Two protons and three neutrons in the 0g9/2 shell with a delta force: bounds on the lowest I = 29/2, T = 1/2 level

Two protons and three neutrons occupy one j = 9/2 orbit, a finite basis of 20 states, as in the simplest model of ⁸⁵Mo on a ⁸⁰Zr core. In MeV,
H = −2 n₀ − 1.55 n₁ − 0.48 n₂ − 0.67 n₃ − 0.25 n₄ − 0.55 n₅ − 0.15 n₆ − 0.6 n₇ − 0.08 n₈ − 1.09 n₉,
where n_J counts the pairs of angular momentum J = 0, …, 9 (isospin 1 for even J, 0 for odd). The pair energies are those of an attractive contact force whose spin-triplet strength is 1.5 times its singlet strength, scaled and rounded. Bound E, the lowest of the five levels with total spin I = 29/2 and isospin T = 1/2.

Bounds are rounded outwards (lower ones down, upper ones up), and the certificate's collected terms down. Gaps and percentages come from the printed numbers.

⟨H⟩ depends only on the mean n_J ≥ 0, so minimizing it under any conditions that every state obeys bounds E from below. There are 5·4/2 = 10 pairs, so E ≥ 10·(−2) = −20. Written as a sum over pairs, T² fixes Y = n₀ + n₂ + n₄ + n₆ + n₈ at T(T + 1)/2 + 3·5·3/8 = 6. Likewise I² fixes X = 2 n₁ + 6 n₂ + 12 n₃ + 20 n₄ + 30 n₅ + 42 n₆ + 56 n₇ + 72 n₈ + 90 n₉ at I(I + 1) + 5·3·j(j + 1) = 899/4 + 1485/4 = 596. These sum rules give −10.07, at n₀ = 49/18, n₈ = 59/18 and n₉ = 4.

The square of the rank-k multipole operator (k = 2, …, 9) can't be negative. Recoupled into pairs, it is G_k = 5 + 2 Σ R_k(J) n_J ≥ 0, with R_k(J) = −10(−1)^J{9/2 9/2 J; 9/2 9/2 k} (a 6j symbol). The isovector one (k ≥ 1) is G′_k = 15 + 2 (Σ_(J even) − 3 Σ_(J odd)) R_k(J) n_J ≥ 0. The SO(5) quasi-spin Casimir gives n₀ = [(5 − v)(21 − v)/4 + t(t + 1) − 3/4]/10 at seniority v and reduced isospin t. State counting allows (v, t) = (5, 1/2), so n₀ = 0.

Of these 18 inequalities the minimum violates seven. Each step imposes the violated one that raises the bound most. Only the closest runners-up are named, and bounds come from the unrounded minima.
1. Imposing n₀ ≤ 0 gives E ≥ −6.03, at n₂ = 98/33, n₈ = 100/33 and n₉ = 4. In its place, G′₁ (which was −7.1) would give −9.13, G₅ (which was −1.7) would give −9.15 and G₃ (which was −1.3) would give −9.54.
2. G′₁ = 15 − (198 n₀ − 570 n₁ + 174 n₂ − 450 n₃ + 118 n₄ − 234 n₅ + 30 n₆ + 78 n₇ − 90 n₈ + 486 n₉)/99 is −7.10 there. Imposing G′₁ ≥ 0 gives E ≥ −6.00, at n₁ ≈ 0.4993, n₂ ≈ 2.304, n₈ ≈ 3.696 and n₉ ≈ 3.501.
Now all 18 hold. For a certificate, subtract the conditions with rounded multipliers, collect terms, and give all 10 pairs the lowest coefficient:
H ≥ H − 1.484 (−n₀) − 0.005156 G′₁ − 1.085 (Y − 6) − 0.005852 (X − 596)
≥ 9.9204 − 1.5907 n₀ − 1.5914 n₁ − 1.5911 n₂ − 0.7637 n₃ − 1.4459 n₄ − 0.7378 n₅ − 1.4793 n₆ − 0.9237 n₇ − 1.5911 n₈ − 1.5914 n₉
≥ 9.9204 − 10·1.5914 ≥ −6.00.
Leaving out one group at a time, the linear program falls to −8.33 without seniority and to −6.03 without the G′_k, and can spare the even-rank G_k or the odd-rank G_k.

Trial states in this sector bound E from above. One of greatest G₂, with n_J ≈ 0, 0, 0.86, 0.29, 0.60, 0.36, 1.30, 0.71, 3.23, 2.63, gives E ≤ −4.71. The best I = 29/2, T = 1/2 vector in 16 determinants (10 ms), with n_J ≈ 0, 0, 0.77, 0.30, 0.70, 0.34, 1.39, 0.68, 3.14, 2.68, gives E ≤ −4.72. The best vector's excess of 1.28 MeV over −6.00 comes from the certificate's terms (multiplier times value in the unrounded state), led by 0.6677·0.683 for n₇ (36%), 0.8536·0.336 for n₅ (22%), 0.8277·0.301 for n₃ (19%), 0.1121·1.39 for n₆ (12%) and 0.1455·0.697 for n₄ (8%).

For O of the form a†a†a† (T1) or a†a†a (T2), the three-body terms of O†O + OO† ≥ 0 cancel, which leaves 49 matrix conditions on the n_J, of size ≤ 10. Step 2 violates eight, above all T2 at rank 5/2 and isospin 1/2. That one implies 28 n₀ − 11 n₁ + 20 n₂ + n₃ + 41 n₄ + 38 n₅ + 28 n₆ + 116 n₇ − 13 n₈ − 12 n₉ ≥ 0, where step 2 has −49, and this cut alone gives −5.78. With all 49, a minimum (uncertified) has n_J ≈ 0, 0.59, 1.53, 0.00, 0.31, 0.01, 0.43, 0.38, 3.73, 3.01.
conditions | E ≥ | gap | time
sum rules | −10.07 | 279% | <1 ms
linear program | −6.00 | 67% | 3 ms
+ T1 | −6.00 | 67% | 30 ms
+ T2 | −5.62 | 47% | 0.1 s
Gaps to the upper bound are shares of the 1.92 MeV spread of the pair energies. So −5.62 ≤ E ≤ −4.72 MeV, with the lower bound from the T2 row, whose own certificate isn't printed.

For 5 nucleons and I = 29/2, each isospin has its own value of Y, and so its own two lower bounds and upper bound:
T | levels | linear program | + T1, T2 | E ≤
1/2 | 5 | −6.00 | −5.62 | −4.72
3/2 | 2 | −4.34 | −4.10 | −3.46
This proves that T = 1/2 lies lowest, by at least 0.62 MeV.